A spin glass with unequal bonds on the kagome lattice, repeating every 12 sites

The infinite kagome lattice consists of the integer points (x, y) with x and y not both even, with metric R² = x² + xy + y². Spins σ = ±1 have H = −Σ J σσ′, with bonds on the pairs at R² = 1. The couplings have periods (4,0) and (0,4). A cell's sites are a (1,0), b (3,0), c (0,1), d (1,1), e (2,1), f (3,1), g (1,2), h (3,2), i (0,3), j (1,3), k (2,3), l (3,3). Two letters name a bond, which may cross into the next cell. Unless listed, J = 1.

Sample 1: J = −1 on kl; J = 2 on bi, cf, ch, gj, ij; J = −3 on ac; J = 3 on ad, hk, hl.
Sample 2: J = −1 on cd, dg; J = 2 on ef, hl, il; J = −3 on gi; J = 3 on ac, ch, fh, gj.
Sample 3: J = −1 on aj, de, gi, hk, il, kl; J = −2 on bi; J = 2 on cf, dg, fh, ij; J = −3 on be; J = 3 on ak, cd, gj.
Sample 4: J = −1 on bi, cd, hk; J = 2 on eg, hl, jk, kl; J = −3 on dg; J = 3 on ad, bl, ch, de, fh, ij, il.

Bound each sample's ground-state energy per cell, E₀, over all configurations of the infinite lattice.

Per cell, E = −S + 2W, where S is the sum of the strengths |J|, and W is that sum over the broken (positive) terms. A loop with a negative product of J is frustrated: it must break a bond. If such loops are weighted so that those through each term add to at most its strength, their total weight is at most W. Those tried here repeat no letter, and loops must close in the infinite lattice.

Sample 1 has S = 37. Its shortest candidates have 3 terms (acd, hkl), and the best weights give W ≥ 2. Breaking cd, kl in every cell would pay for these, but gives acfbij no break. Allowing up to 6, 7 terms (4, 16 candidates) gives 3, 4.
The certificate puts weight 1 on acd, hkl, acfbij, achligd. So E₀ ≥ −37 + 2·4 = −29.
Setting σ = +1 on the whole cell breaks ac, kl, so W = 4 and E₀ = −29. The shortest loops proved 50% of W. A ground state can break terms with spare strength only at zero density, and here these are ad, ak, be, bi, bl, cf, ch, de, ef, eg, fh, gj, hk, hl, ij, jk.

Sample 2 has S = 37. Its shortest candidates have 3 terms (acd, deg, gij), and the best weights give W ≥ 3. Breaking ad, de, ij in every cell would pay for these, but gives cdgilh no break. Allowing up to 6, 7, 8, 9 terms (4, 13, 43, 89 candidates) gives 3, 4, 13/3, 5.
The certificate puts weight 1 on acd, deg, gij, achfbigjk, acfebligj. So E₀ ≥ −37 + 2·5 = −27.
Setting σ = +1 on the whole cell breaks cd, dg, gi, so W = 5 and E₀ = −27. The shortest loops proved 60% of W. Strength is spare on ch, ef, fh, hk, hl, il, kl.

Sample 3 has S = 37. Its shortest candidates have 3 terms (ajk, bef, deg, gij), and the best weights give W ≥ 4. Breaking aj, bf, de, gi in every cell would pay for these, but gives efhkjg no break. Allowing up to 6, 7 terms (6, 16 candidates) gives 4, 5.
The certificate puts weight 1 on ajk, bef, deg, gij, cdgjilh. So E₀ ≥ −37 + 2·5 = −27.
Setting σ = −1 only on b, i, k, and reversing all spins with each step of (0,4), breaks bf, de, ij, jk, so W = 5 and E₀ = −27. The shortest loops proved 80% of W. Strength is spare on ac, ad, ak, be, bi, bl, cd, cf, fh, gj, hk, kl.

Sample 4 has S = 44. Its shortest candidates have 3 terms (acd, bil, deg, hkl), and the best weights give W ≥ 5. Breaking ac, bi, eg, hk in every cell would pay for these, but gives adcfblij no break. Allowing up to 6, 7, 8 terms (6, 22, 52 candidates) gives 5, 5, 6.
The certificate puts weight 2 on deg; 1 on acd, bil, hkl, defhlkjg. So E₀ ≥ −44 + 2·6 = −32.
Setting σ = +1 on the whole cell breaks bi, cd, dg, hk, so W = 6 and E₀ = −32. The shortest loops proved 83% of W. Strength is spare on ad, aj, ak, be, bf, bl, cf, ch, fh, gi, ij, il, jk.

All this took 0.1 s.